Choosing moments to bound the energy of a seven-site cluster with 11 bonds in the Hubbard model

The seven sites have one orbital each, and the 11 bonds are 1–2–3–4–5–6, 1–5, 1–6, 2–6, 3–5, 4–7 and 5–7. The Hamiltonian is H = −Σ tᵢⱼhᵢⱼ + U Σ nᵢ↑nᵢ↓, where hᵢⱼ = Σσ (c†ᵢσ cⱼσ + h.c.) hops along a bond. The hopping tᵢⱼ is 1.5 on 1–6, and 1 on the other bonds, with U = 4.

E₀ is the lowest energy of this finite lattice model with six electrons. Which of 11 families of constraints raise a lower bound on it most?

Bounds are rounded outwards (lower ones down, upper ones up). Unless stated otherwise, gaps and percentages come from the printed numbers.

The one-electron levels are −3.464, −1.735, −0.452, 0.651, 1.261, 1.500 and 2.240, so six free electrons close a shell below a gap of 1.103, at a total of −11.30. With the interaction, the best determinant found, which breaks spin symmetry with |n↑ − n↓| up to 0.74, gives E₀ ≤ −6.5404, and a Lanczos vector of spin 0 over 1225 determinants gives E₀ ≤ −7.5300. Their difference, 0.9896, serves as the correlation energy.

A ground state makes the matrix ⟨A†B⟩ positive semidefinite for A, B in any list of operators, and has ⟨A†(Σnᵢ − 6)⟩ = 0, so the least ⟨H⟩ under these conditions is a lower bound. The first list has 1, cᵢσ, nᵢ, nᵢ↑nᵢ↓, cᵢ↑cᵢ↓, the spins Sᵢ and their adjoints. Averaging over spin rotations and the symmetry (1↔6) leaves 123 unknown moments, and the bound is −11.2299. No state has the optimal moments found. They make site 3 empty, single and double with probabilities p₀ = 0.000, p₁ = 1.000 and p₂ = 0.000, for which Cauchy–Schwarz limits √(⟨h₂₃⟩² + ⟨h₃₄⟩² + ⟨h₃₅⟩²) to √(8p₁)(√p₀ + √p₂) = 0.00, yet they have √(1.464² + 1.211² + 0.206²) = 1.91.

At site 1 the equations of motion are
  [c₁↑, H] = −c₂↑ − c₅↑ − 1.5c₆↑ + 4n₁↓c₁↑,
  [n₁↓c₁↑, H] = 4n₁↓c₁↑ − (n₁↓c₂↑ − S⁻₁c₂↓ + c†₂↓c₁↑c₁↓) − (n₁↓c₅↑ − S⁻₁c₅↓ + c†₅↓c₁↑c₁↓) − 1.5(n₁↓c₆↑ − S⁻₁c₆↓ + c†₆↓c₁↑c₁↓).
They suggest some of these 11 candidates, each taken together with adjoints, spin-rotated images and i ↔ j:
- Hubbard operators: nᵢ↓cᵢ↑ on the 7 sites
- bond hops: c†ᵢσ cⱼσ′ on the 11 bonds
- spin-dressed electrons: Sᶻᵢcⱼ↑ + S⁻ᵢcⱼ↓ on the 11 bonds
- charge-dressed electrons: nᵢcⱼ↑ on the 11 bonds
- pair-dressed holes: c†ⱼ↓cᵢ↑cᵢ↓ on the 11 bonds
- spin-3/2 operators: S⁺ᵢcⱼ↓ on the 11 bonds
- exchange operators: Sᵢ·Sⱼ on the 11 bonds
- distant spin dressings: Sᶻᵢcₖ↑ + S⁻ᵢcₖ↓ on the 9 pairs i, k two bonds apart
- distant pair dressings: c†ₖ↓cᵢ↑cᵢ↓ on the 9 pairs i, k two bonds apart
- two-site density matrices: ρ ⪰ 0 on the 11 bonds
- three-site density matrices: ρ ⪰ 0 on the 18 connected triples

Each round tries every candidate left. The table gives the share of the remaining gap that it closes, and the best is kept. A row ends when its family is kept. We stop after six rounds. Figures for sets whose bounds aren't printed use unrounded values.

candidate | round 1 | round 2 | round 3 | round 4 | round 5 | round 6
Hubbard operators | 83%
bond hops | 74% | 17% | 9% | 3% | 1% | 1%
spin-dressed electrons | 0% | 68%
charge-dressed electrons | 46% | 24% | 24% | 26%
pair-dressed holes | 49% | 7% | 16% | 16% | 39%
spin-3/2 operators | 0% | 0% | 15% | 6% | 0.4% | 0.2%
exchange operators | 0% | 0% | 0.2% | 0.4% | 0.3% | 0.2%
distant spin dressings | 0% | 32% | 49%
distant pair dressings | 2% | 13% | 8% | 7% | 20% | 32%
two-site density matrices | 42% | 5% | 3% | 4% | 0.4% | 0%
three-site density matrices | 67% | 42% | 34% | 17% | 16% | 20%

round | added | moments | largest block | seconds for the kept set | E₀ ≥ | gap/correlation energy
1 | Hubbard operators | 170 | 12 | 0.03 | −8.1688 | 65%
2 | spin-dressed electrons | 423 | 29 | 0.1 | −7.7372 | 21%
3 | distant spin dressings | 713 | 41 | 0.5 | −7.6351 | 11%
4 | charge-dressed electrons | 1145 | 58 | 1.8 | −7.6082 | 7.9%
5 | pair-dressed holes | 1720 | 75 | 2.9 | −7.5778 | 4.8%
6 | distant pair dressings | 2059 | 87 | 5.0 | −7.5626 | 3.3%

The spin-dressed electrons work together with the Hubbard operators: they raise the bound by under 0.001 in round 1, but by 0.4316 in round 2. Once the Hubbard operators are in, the gain from bond hops falls from 2.740 to 0.106. Leaving one family out of the final set multiplies its gap by 12 (Hubbard operators), 5.9 (spin-dressed electrons), 2.1 (distant spin dressings), 1.89 (charge-dressed electrons), 1.93 (pair-dressed holes) and 1.47 (distant pair dressings).

Here are some uncertified moments of the optima found, beside the symmetry-averaged trial state's. Spin correlations are left out where the energy needn't fix them yet.

moment | round 1 | round 2 | round 6 | trial state
⟨n₁⟩ | 0.807 | 0.810 | 0.820 | 0.822
⟨n₂⟩ | 0.899 | 0.940 | 0.944 | 0.948
⟨n₃⟩ | 0.895 | 0.969 | 0.979 | 0.983
⟨n₄⟩ | 0.887 | 0.816 | 0.813 | 0.809
⟨n₅⟩ | 0.791 | 0.773 | 0.758 | 0.755
⟨n₁↑n₁↓⟩ | 0.076 | 0.081 | 0.086 | 0.087
⟨n₂↑n₂↓⟩ | 0.050 | 0.078 | 0.086 | 0.089
⟨n₃↑n₃↓⟩ | 0.053 | 0.103 | 0.118 | 0.122
⟨n₄↑n₄↓⟩ | 0.074 | 0.071 | 0.076 | 0.079
⟨n₅↑n₅↓⟩ | 0.065 | 0.074 | 0.077 | 0.079
⟨h₁₂⟩ | 0.709 | 0.564 | 0.524 | 0.514
⟨h₁₅⟩ | 0.676 | 0.719 | 0.719 | 0.720
⟨h₁₆⟩ | 1.400 | 1.448 | 1.466 | 1.476
⟨h₂₃⟩ | 0.900 | 1.028 | 1.068 | 1.085
⟨h₃₄⟩ | 0.953 | 1.048 | 1.063 | 1.072
⟨S₁·S₂⟩ | – | −0.068 | −0.045 | −0.041
⟨S₁·S₅⟩ | – | −0.077 | −0.068 | −0.067
⟨S₁·S₆⟩ | – | −0.359 | −0.365 | −0.368
⟨S₂·S₃⟩ | – | −0.345 | −0.337 | −0.344

The mean occupations per one-electron orbital, each rounded on its own, are:

level | round 1 | round 2 | round 6 | trial state
−3.464 | 1.966 | 1.914 | 1.916 | 1.916
−1.735 | 1.891 | 1.843 | 1.836 | 1.839
−0.452 | 1.351 | 1.618 | 1.663 | 1.679
0.651 | 0.468 | 0.372 | 0.300 | 0.290
1.261 | 0.215 | 0.110 | 0.112 | 0.105
1.500 | 0.107 | 0.086 | 0.088 | 0.084
2.240 | 0.001 | 0.058 | 0.086 | 0.086

With the multipliers checked in interval arithmetic, the families kept give −7.5626 ≤ E₀ ≤ −7.5300. For other values of U, here is the bracket with the first list and Hubbard operators, and the share of it that one more family closes.

U | −8 | −2 | 1 | 2 | 8 | 16
E₀ ≤ | −27.762 | −14.376 | −10.073 | −9.045 | −5.891 | −4.643
E₀ ≥ | −28.591 | −14.593 | −10.146 | −9.299 | −6.870 | −5.681
bond hops | 3% | 7% | 13% | 16% | 16% | 10%
spin-dressed electrons | 15% | 38% | 67% | 69% | 64% | 61%
charge-dressed electrons | 47% | 44% | 40% | 31% | 20% | 20%
pair-dressed holes | 18% | 20% | 15% | 10% | 6% | 5%
spin-3/2 operators | 0% | 0% | 0% | 0% | 0% | 0%
exchange operators | 0% | 0% | 0% | 0% | 0% | 0%
distant spin dressings | 5% | 21% | 32% | 31% | 36% | 42%
distant pair dressings | 11% | 22% | 21% | 17% | 10% | 7%
two-site density matrices | 4% | 1% | 0.3% | 0.4% | 11% | 19%
three-site density matrices | 37% | 20% | 14% | 29% | 50% | 58%